Frustrating spins 1 on a 9-site fragment of the face-centred cubic lattice

All 9 sites have spin s = 1. H = Σ J Sᵢ·Sⱼ over 13 bonds:
J = 1 on 1–2, 2–4, 3–6, 4–9, 5–9, 6–7, 7–9, 8–9
J = x on 1–3, 1–4, 3–7, 4–7, 5–8
As x rises from 0, bound the first point x* at which the ground state's total spin changes.

Bounds are rounded outwards (lower ones down, upper ones up), and the intercepts and slopes of the states' lines are rounded up. Percentages come from the printed bounds.

Write H = A + xB. For x ≤ 0, Lieb–Mattis applies to the sublattices {1,3,4,5,7,8} and {2,6,9}, of spins 6×1 = 6 and 3×1 = 3, so S = 3. Let E be the lowest energy with S = 3, and F that of the other 9 sectors. Certified diagonalization (0.6 s) gives, at x = 0:
S | multiplets | energy ≥ | slope ⟨B⟩ ≤
0 | 232 | −8.869 | 1.438
1 | 603 | −9.663 | 1.667
2 | 750 | −10.239 | 1.848
3 | 672 | −10.693 | 4.279
4 | 468 | −8.918 | 4.629
5 | 258 | −6.956 | 4.483
6 | 111 | −4.247 | 4.809
The 3 sectors left out have energy ≥ −1.297.

Split B into solvable pieces, with S(…) summing spins:
  S(1,7)·S(3,4) ≥ −2×(2 + 1) = −6
  S₅·S₈ ≥ −1×(1 + 1) = −2
So B ≥ −6 − 2 = −8. By Weyl, F ≥ −10.239 − 8x while E's state at x = 0 gives E ≤ −10.692 + 4.279x, so x* ≥ 0.453/12.279 ≥ 0.0368.

E and F are concave, so they lie above their chords and below their states' lines ⟨A⟩ + x⟨B⟩. The spin holds while one of E's lines is under F's chords, and has changed once one of F's lines is under E's chords. A coarse scan first finds the spin changed at x = 0.5, so start there.
x = 0.5: E ≥ −8.804 with line −10.268 + 2.93x, and F ≥ −9.522 (S = 1) with line −9.053 − 0.937x.
  −10.692 + 4.279x minus F's chord is −0.453 at 0 and 0.9695 at 0.5, so x* ≥ 0.5×0.453/1.4225 ≥ 0.159.
  S = 2's line from x = 0, −10.238 + 1.848x, minus E's chord is 0.455 at 0 and −0.51 at 0.5, so x* ≤ 0.5×0.455/0.965 ≤ 0.236.
x = 0.2: E ≥ −9.865 with line −10.658 + 3.971x, and F ≥ −9.895 (S = 2) with line −10.211 + 1.584x.
  −10.658 + 3.971x minus F's chord is −0.419 at 0 and 0.0312 at 0.2, so x* ≥ 0.2×0.419/0.4502 ≥ 0.1861.
  −10.211 + 1.584x minus E's chord is 0.482 at 0 and −0.0292 at 0.2, so x* ≤ 0.2×0.482/0.5112 ≤ 0.1886.
x = 0.187: E ≥ −9.9163 with line −10.6636 + 3.9968x, and F ≥ −9.9153 (S = 2) with line −10.2148 + 1.6023x.
  [0, 0.187] is safe: at worst, at 0.187, −9.9161 < −9.9153.
  −10.6636 + 3.9968x minus F's chord is −0.0008984 at 0.187 and 0.03076 at 0.2, so x* ≥ 0.187 + 0.013×0.0008984/0.0316584 ≥ 0.1873.
  −10.2148 + 1.6023x minus E's chord is 0.0011301 at 0.187 and −0.02934 at 0.2, so x* ≤ 0.187 + 0.013×0.0011301/0.0304701 ≤ 0.1875.

So 0.1873 ≤ x* ≤ 0.1875. The width is 0.11% of the lower end, and Weyl's bound reached 20% of that end. To first order in x, S = 2 would cross at (−10.239 + 10.693)/(4.279 − 1.848) ≈ 0.187. Classical spins start to cant near 0.125. Further diagonalization finds a ground state with S = 2 at x = 0.188; S = 1 at x = 0.5; S = 0 at x = 1 and 1.5; S = 1 at x = 2, 3, 5 and 10.